8 to 48 fermions held together by a Yukawa potential in two dimensions

N identical fermions move in the two-dimensional continuum at zero total momentum, with H = Σpᵢ²/2m + Σv(rᵢⱼ) over all pairs and v(r) = −exp(−0.05r)/r. Units are ħ = m = 1. They have four spin states. Bound the bottom E of the spectrum when these hold 3 + 2 + 2 + 1, 4 + 4 + 3 + 1, 6 + 4 + 2 + 2 or 21 + 18 + 7 + 2 particles.

Bounds are rounded outwards (lower ones down, upper ones up), with each boson energy in the summary rounded up. Gaps come from the printed numbers.

Pairs. At zero total momentum H is the sum over pairs of ap² + v with a = 2/N (Hall–Post), so an even pair is above that operator's lowest even level, and an odd pair above its lowest odd one (0 if there is none). Even pairs outnumber odd ones by at most Σ(column − row) over the Young diagram whose columns are the spin populations.
Stars. H is also half the sum, over each choice of a central particle, of the others moving independently around it in ap² + v with a = 1/(N − 1) (Lévy-Leblond). They must fill its levels by Pauli's rule. Let Fₙ be the sum of the lowest n states; labels such as 1p count the levels within a partial wave. A spin state with n particles then contributes [(N − n)Fₙ + nFₙ₋₁]/2.
Upper bounds come from determinants of oscillator orbitals, the lowest being exp(−r²/2s), filled in the order x, y, xx, xy, …. With Q quanta, their internal kinetic energy is (Q + (N − 1))/2s, and their potential energy is a sum of Talmi integrals Iₖ, the means of v in the densities r²ᵏ exp(−r²/2s). As v is concave in r², any tangent α + λr² lies above it, and that solvable problem bounds E from the same side (envelope theory).

N = 3 + 2 + 2 + 1. At a = 1/4 the even and odd levels are at least −3.951 and −0.397. The diagram gives 4, so at least 12 of the 28 pairs are odd, and E ≥ 16 × (−3.951) + 12 × (−0.397) ≥ −68.0. At a = 1/7 the lowest states are at or above −6.951 (1s), −0.730 (2s) and −0.729 (1p ×2), so E ≥ 2.5 F₃ + 7.5 F₂ + 5.5 F₁ = 2.5 × (−8.410) + 7.5 × (−7.681) + 5.5 × (−6.951) ≥ −116.9. The determinant has Q = 4 and ⟨H⟩ = 5.5/s + (59/4)I₀ + (21/2)I₁ + (11/4)I₂. At s = 0.174, I₀, I₁, … ≈ −2.955, −1.453, −1.078, so ⟨H⟩ ≈ 31.6 − 61.8 and E ≤ −30.2. The tangent at r = 1.24 has α ≈ −1.160 and λ ≈ 0.2618, so E ≤ 28α + 11√(16λ) ≤ −9.9.

N = 4 + 4 + 3 + 1. At a = 1/6 the even and odd levels are at least −5.951 and −0.618. The diagram gives −2, so at least 34 of the 66 pairs are odd, and E ≥ 32 × (−5.951) + 34 × (−0.618) ≥ −211.5. At a = 1/11 the lowest states are at or above −10.951 (1s), −1.174 (2s) and −1.173 (1p ×2), so E ≥ 8 F₄ + 8.5 F₃ + 1.5 F₂ + 5.5 F₁ = 8 × (−14.471) + 8.5 × (−13.298) + 1.5 × (−12.125) + 5.5 × (−10.951) ≥ −307.3. The determinant has Q = 10 and ⟨H⟩ = 10.5/s + (1689/64)I₀ + (459/16)I₁ + (99/32)I₂ + (99/16)I₃ + (105/64)I₄. At s = 0.143, I₀, I₁, … ≈ −3.265, −1.608, −1.194, −0.9870, −0.8577, so ⟨H⟩ ≈ 73.43 − 143.50 and E ≤ −70.0. The tangent at r = 1.22 has α ≈ −1.180 and λ ≈ 0.2749, so E ≤ 66α + 21√(24λ) ≤ −23.9.

N = 6 + 4 + 2 + 2. At a = 1/7 the even and odd levels are at least −6.951 and −0.729. The diagram gives −9, so at least 50 of the 91 pairs are odd, and E ≥ 41 × (−6.951) + 50 × (−0.729) ≥ −321.5. At a = 1/13 the lowest states are at or above −12.951 (1s), −1.396 (2s, 1p ×2) and −0.472 (3s, 2p ×2), so E ≥ 4 F₆ + 3 F₅ + 5 F₄ + 2 F₃ + 12 F₂ + 2 F₁ = 4 × (−18.083) + 3 × (−17.611) + 5 × (−17.139) + 2 × (−15.743) + 12 × (−14.347) + 2 × (−12.951) ≥ −440.5. The determinant has Q = 14 and ⟨H⟩ = 13.5/s + (259/8)I₀ + (331/8)I₁ − (21/8)I₂ + (141/8)I₃ + (9/4)I₄. At s = 0.137, I₀, I₁, … ≈ −3.3367, −1.6439, −1.2209, −1.0094, −0.87729, so ⟨H⟩ ≈ 98.54 − 192.60 and E ≤ −94.0. The tangent at r = 1.23 has α ≈ −1.1703 and λ ≈ 0.26820, so E ≤ 91α + 27√(28λ) ≤ −32.5.

N = 21 + 18 + 7 + 2. At a = 1/24 the even and odd levels are at least −23.96 and −2.62. The diagram gives −347, so on average at least 737.5 of the 1128 pairs are odd, and E ≥ 390.5 × (−23.96) + 737.5 × (−2.62) ≥ −11289. At a = 1/47 the lowest states are at or above −46.96 (1s), −5.18 (2s, 1p ×2), −1.84 (3s, 2p ×2, 1d ×2), −0.92 (4s, 3p ×2, 2d ×2), −0.91 (1f ×2) and −0.54 (5s, 4p ×2, 3d ×2), so E ≥ 13.5 F₂₁ + 10.5 F₂₀ + 15 F₁₈ + 9 F₁₇ + 20.5 F₇ + 3.5 F₆ + 23 F₂ + F₁ = 13.5 × (−80.82) + 10.5 × (−80.28) + 15 × (−79.20) + 9 × (−78.66) + 20.5 × (−68.02) + 3.5 × (−66.18) + 23 × (−52.14) + 1 × (−46.96) ≥ −6703. The determinant has Q = 137 and ⟨H⟩ = 92/s + ⟨V⟩. At s = 0.0797, ⟨H⟩ ≈ 1154.3 − 2253.7 and E ≤ −1099. The tangent at r = 1.28 has α ≈ −1.1227 and λ ≈ 0.23795, so E ≤ 1128α + 184√(96λ) ≤ −386.

Summary. The first bound puts every pair in the even level. The gap is between the best lower bound and the upper one, relative to the size of the lower bound.
N | no Pauli rule | parity | stars | upper bound | gap
3 + 2 + 2 + 1 | −110.7 | −68.0 | −116.9 | −30.2 | 56% (parity)
4 + 4 + 3 + 1 | −392.8 | −211.5 | −307.3 | −70.0 | 67% (parity)
6 + 4 + 2 + 2 | −632.6 | −321.5 | −440.5 | −94.0 | 71% (parity)
21 + 18 + 7 + 2 | −27027 | −11289 | −6703 | −1099 | 84% (stars)
Subtracting the energy of a Gaussian state of as many bosons proves that antisymmetry costs at least −68.0 + 86.5 = 18.5 for N = 8, −211.5 + 307.7 = 96.2 for N = 12, −321.5 + 495.7 = 174.2 for N = 14 and −6703 + 21205 = 14502 for N = 48.